A ground-state bootstrap for a spin-½ chain with XYY, XZ and Z terms

Each site n ∈ ℤ has a spin ½, with Pauli matrices Xₙ, Yₙ, Zₙ, and

H = Σₙ [−XₙYₙ₊₁Yₙ₊₂ + 0.25 XₙZₙ₊₁ − Zₙ].

Without a trial state, bound ⟨XₙYₙ₊₁Yₙ₊₂⟩ and the energy per site, e, in every translation-invariant ground state.

Bounds are rounded outwards (lower ones down, upper ones up). Widths and percentages come from the printed bounds.

A ground state is stationary and no local operator A can lower its energy, so ⟨[H, A]⟩ = 0 and ⟨A†[H, A]⟩ ≥ 0. Here

[H, Xₙ] = 2i(−Yₙ + 0.25Xₙ₋₁Yₙ + Xₙ₋₂Yₙ₋₁Zₙ + Xₙ₋₁ZₙYₙ₊₁),
[H, Yₙ] = 2i(Xₙ − 0.25Xₙ₋₁Xₙ + 0.25ZₙZₙ₊₁ − ZₙYₙ₊₁Yₙ₊₂),
[H, Zₙ] = 2i(−0.25YₙZₙ₊₁ − Xₙ₋₂Yₙ₋₁Xₙ − Xₙ₋₁XₙYₙ₊₁ + YₙYₙ₊₁Yₙ₊₂).

A semidefinite program over locally translation-invariant density matrices on four spins gives only ⟨XₙYₙ₊₁Yₙ₊₂⟩ ≥ −0.708. Each line adds one equation, or the real part of one inequality, rescaled and with its strings translated to the origin. It was picked for its gain and brevity, from up to 12 violated ones tried at that step. Its value at the previous optimum and the program's new bound follow. Any last steps that gained almost nothing are left out.
- A = Z₁X₂ + iZ₁Y₂: ⟨8Z₁ − X₁Z₂ + 20X₁Y₂Y₃ − 8X₁Y₂Y₃Z₄⟩ ≥ 8 (was −14.14), and now ⟨XₙYₙ₊₁Yₙ₊₂⟩ ≥ −0.032.
- A = X₁ − 2Z₁ − 2Z₁Z₂: ⟨2Z₁ − 2X₁X₂ − 5X₁Z₂ − 2Z₁Z₂ − 8X₁X₃ − 2X₁X₂Z₃ + 88X₁Y₂Y₃ + 2Y₁Y₂Z₃ + 8Z₁Y₂Y₃ + 32X₁Y₂Y₃Z₄ − 8Y₁Y₂Y₃Y₄⟩ ≥ 0 (was −19.38), and now ⟨XₙYₙ₊₁Yₙ₊₂⟩ ≥ −0.009.
- A = Y₁X₂X₃: ⟨Y₁Y₃ + 4X₁X₂X₃ − 4Y₁X₂Y₃ − 4Y₁Y₂X₃ + 4Z₁Z₂Z₃ + 4X₁Z₃X₄ + 4Y₁Z₃Y₄ − X₁X₂X₃X₄⟩ = 0 (was 4.05), and now ⟨XₙYₙ₊₁Yₙ₊₂⟩ ≥ 0.019.
- A = X₁ + iY₁: ⟨2X₁ + 8Z₁ − 3X₁Z₂ + 12X₁Y₂Y₃⟩ ≥ 8 (was 6.46), and now ⟨XₙYₙ₊₁Yₙ₊₂⟩ ≥ 0.070.

Starting afresh from ⟨XₙYₙ₊₁Yₙ₊₂⟩ ≤ 0.708:
- A = X₁X₂ + 2iY₁X₂ − Y₁Y₂: ⟨2X₁ + 32Z₁ − 4X₁Z₂ − 16Z₁Z₂ − X₁Z₃ + 16X₁Y₂Y₃ + 2X₁Z₂Z₃ + 4Y₁X₂Y₃⟩ ≥ 16 (was 11.31), and now ⟨XₙYₙ₊₁Yₙ₊₂⟩ ≤ 0.700.
- A = Y₁X₂: ⟨4X₁X₂ − 4Y₁Y₂ + 4X₁Z₃ − X₁X₂X₃⟩ = 0 (was −0.70), and now ⟨XₙYₙ₊₁Yₙ₊₂⟩ ≤ 0.699.
- A = X₁Y₂: ⟨X₁ − 4X₁X₂ − 4X₁Z₂ + 4Y₁Y₂ − X₁Y₂Y₃ − X₁Z₂Z₃ − 4X₁Y₂Z₃Y₄ + 4X₁Z₂Y₃Y₄⟩ = 0 (was −0.75), and now ⟨XₙYₙ₊₁Yₙ₊₂⟩ ≤ 0.694.

Starting afresh from e ≤ 1.203:
- A = X₁X₂ + 2iY₁X₂ − Y₁Y₂: ⟨2X₁ + 32Z₁ − 4X₁Z₂ − 16Z₁Z₂ − X₁Z₃ + 16X₁Y₂Y₃ + 2X₁Z₂Z₃ + 4Y₁X₂Y₃⟩ ≥ 16 (was −46.75), and now e ≤ 0.001.
- A = 2X₂ + 2iY₂ + Z₁X₂: ⟨2X₁ + 5Z₁ − 3X₁Z₂ + 4Z₁Z₂ + 13X₁Y₂Y₃⟩ ≥ 8 (was −4.00), and now e ≤ −0.645.
- A = Y₁: ⟨4X₁ − X₁X₂ + Z₁Z₂ − 4Z₁Y₂Y₃⟩ = 0 (was 1.14), and now e ≤ −0.670.

The state may be averaged over complex conjugation and over the Pauli strings that commute with H, which settles many equations. With the remaining ones that fit the window (for single strings A within it), and the inequalities of all A on k adjacent spins, the bounds are as follows. Widths are those of e, relative to the estimate |e| ≈ 1.17366 from the trial state below.

spins | k | equations | ⟨XₙYₙ₊₁Yₙ₊₂⟩ | e | width / |e| | time
3 | 1 | 2 | 0.015 to 1 | −1.436 to −0.538 | 77% | 0.05 s
4 | 2 | 8 | 0.151 to 0.663 | −1.205 to −0.838 | 31% | 0.1 s
5 | 3 | 32 | 0.241 to 0.311 | −1.1794 to −1.096 | 7.1% | 1 s
6 | 3 | 129 | 0.248 to 0.301 | −1.1794 to −1.102 | 6.6% | 25 s

A matrix-product state of bond dimension 32 has ⟨XₙYₙ₊₁Yₙ₊₂⟩ = 0.2645 and proves e ≤ −1.17366. On five spins:

conditions | ⟨XₙYₙ₊₁Yₙ₊₂⟩
equations only | −0.533 to 0.534
equations, k = 1 | 0.129 to 0.498
equations, k = 2 | 0.182 to 0.410
equations, k = 3 | 0.241 to 0.311
e ≤ −1.17366 only | 0.232 to 0.332
equations, k = 3, e ≤ −1.17366 | 0.259 to 0.287

The interval from commutators, of width 0.070, is 1.4 times narrower than the one from the trial energy, of width 0.100. On five spins positivity alone gives e ≥ −1.1794, and commutators add nothing to these digits. Without a trial state, the best bounds are 0.248 ≤ ⟨XₙYₙ₊₁Yₙ₊₂⟩ ≤ 0.301 and −1.1794 ≤ e ≤ −1.102. They come from the first table's row for six spins. The programs' certificates are not printed.